A moment hierarchy for spins 1/2 on a 19-site fragment of the simple cubic lattice

All 19 sites have spin s = 1/2. H = Σ J Sᵢ·Sⱼ over 30 bonds:
J = 1 on 1–3, 1–7, 2–3, 2–9, 3–4, 3–5, 3–10, 4–11, 5–13, 6–7, 6–9, 7–8, 7–10, 7–15, 8–11, 9–10, 9–12, 9–16, 10–11, 10–13, 10–17, 11–14, 11–18, 12–13, 13–14, 13–19, 15–17, 16–17, 17–18, 17–19
It has 524,288 states and 48 site symmetries. Enclose its ground-state energy E₀.

Bounds are rounded outwards (lower ones down, upper ones up). Gaps and percentages come from the printed bounds.

Luttinger–Tisza. As a matrix, J + diag(μ) ⪰ 0 for μ = 2 on {1,2,4,5,6,8,12,14,15,16,18,19}, 5 on {3,7,9,11,13,17} and 6 on {10}. Then H + ½Σ μSᵢ² is a sum of squares, and E₀ ≥ −½Σ μ s(s+1) = −½(12×2×0.75 + 6×5×0.75 + 6×0.75) ≥ −22.500. With s² instead, unentangled states have ⟨H⟩ ≥ −7.500.

Or split H into solvable pieces and their symmetry images, and add up the minima. S(A) sums the spins on the sites A:
  S₃·S(1,2,4,5,10) ≥ −(1/2)×(5/2 + 1) = −1.75 [6 images]
So E₀ ≥ −6×1.75 = −10.5. Luttinger–Tisza's optimum would make S₃·S(1,2,4,5,10) ≈ −3.8, below its minimum.

Matrix-product states of spin 7/2 keeping 10, 30, 100 and 164 multiplets (2 s) certify E₀ ≤ −9.976, −10.073, −10.075 and −10.075. From below, minimize ⟨H⟩ over moments that obey ⟨O†O⟩ ≥ 0 for O in a growing span of operators, and two commutator conditions that any ground state meets. Quadratics are Sᵢ·Sⱼ, Sᵢ×Sⱼ and the symmetric traceless tensors SᵢᵃSⱼᵇ. Gaps are relative to the best trial energy, −10.075:
  the identity and the 19 spins, which is Luttinger–Tisza with the best μ (11 moments, <0.1 s): E₀ ≥ −22.500, gap 123%
  + quadratics on the 30 bonds (49 moments, <0.1 s): E₀ ≥ −10.870, gap 7.9%
  + quadratics on 93 pairs within distance 2 (242 moments, 0.2 s): E₀ ≥ −10.249, gap 1.7%
  + quadratics on all 171 pairs (332 moments, 0.6 s): E₀ ≥ −10.160, gap 0.84%
  + ⟨[H, Sᵢ·Sⱼ×Sₖ]⟩ = 0 (332 moments, 0.4 s): E₀ ≥ −10.153, gap 0.77%
  + ⟨[O†, [H, O]]⟩ ≥ 0 (332 moments, 2 s): E₀ ≥ −10.120, gap 0.45%
  + Sᵢ(Sⱼ·Sₖ) and Sᵢ·Sⱼ×Sₖ on connected sites (990 moments, 3 s): E₀ ≥ −10.089, gap 0.14%
So −0.5310 ≤ E₀/19 ≤ −0.5302. Entanglement gains at least −7.5 + 10.075 = 2.575, and the enclosure's width, 0.014, is 0.54% of that.

The quadratics gain 12.34 in reaching −10.160. That bound falls to −10.176 (under 1% of the gain lost) without Sᵢ·Sⱼ, falls to −10.176 (under 1% of the gain lost) without Sᵢ×Sⱼ and barely changes without the tensors.

Uncertified mean ⟨Sᵢ·Sⱼ⟩ in the last relaxation (trial state in brackets), for 141 of the 171 pairs:
  distance 1: −0.348 (−0.348) on 24 pairs like 1–3, −0.288 (−0.286) on 6 pairs like 3–10
  distance 2: 0.228 (0.228) on 24 pairs like 1–2, 0.227 (0.227) on 12 pairs like 1–5, 0.226 (0.226) on 12 pairs like 1–10, 0.187 (0.187) on 12 pairs like 3–7, 0.164 (0.164) on 3 pairs like 3–17
  distance 3: −0.190 (−0.190) on 24 pairs like 1–9
  distance 4: 0.205 (0.206) on 24 pairs like 1–12
The pieces' gap of 4.2% arises as the trial state's unrounded correlations give S₃·S(1,2,4,5,10) ≈ −1.68 against −1.75.

With ⟨H⟩ at most the trial energy, quadratics and commutators certify that in any ground state ⟨Sᵢ·Sⱼ⟩, averaged over the 6 pairs like 3–10, is in [−0.299, −0.275], below the unentangled limit −0.25. Likewise 14.8 ≤ S(S+1) ≤ 16.2, so the total spin is 7/2. As no loop is frustrated, Lieb–Mattis agrees.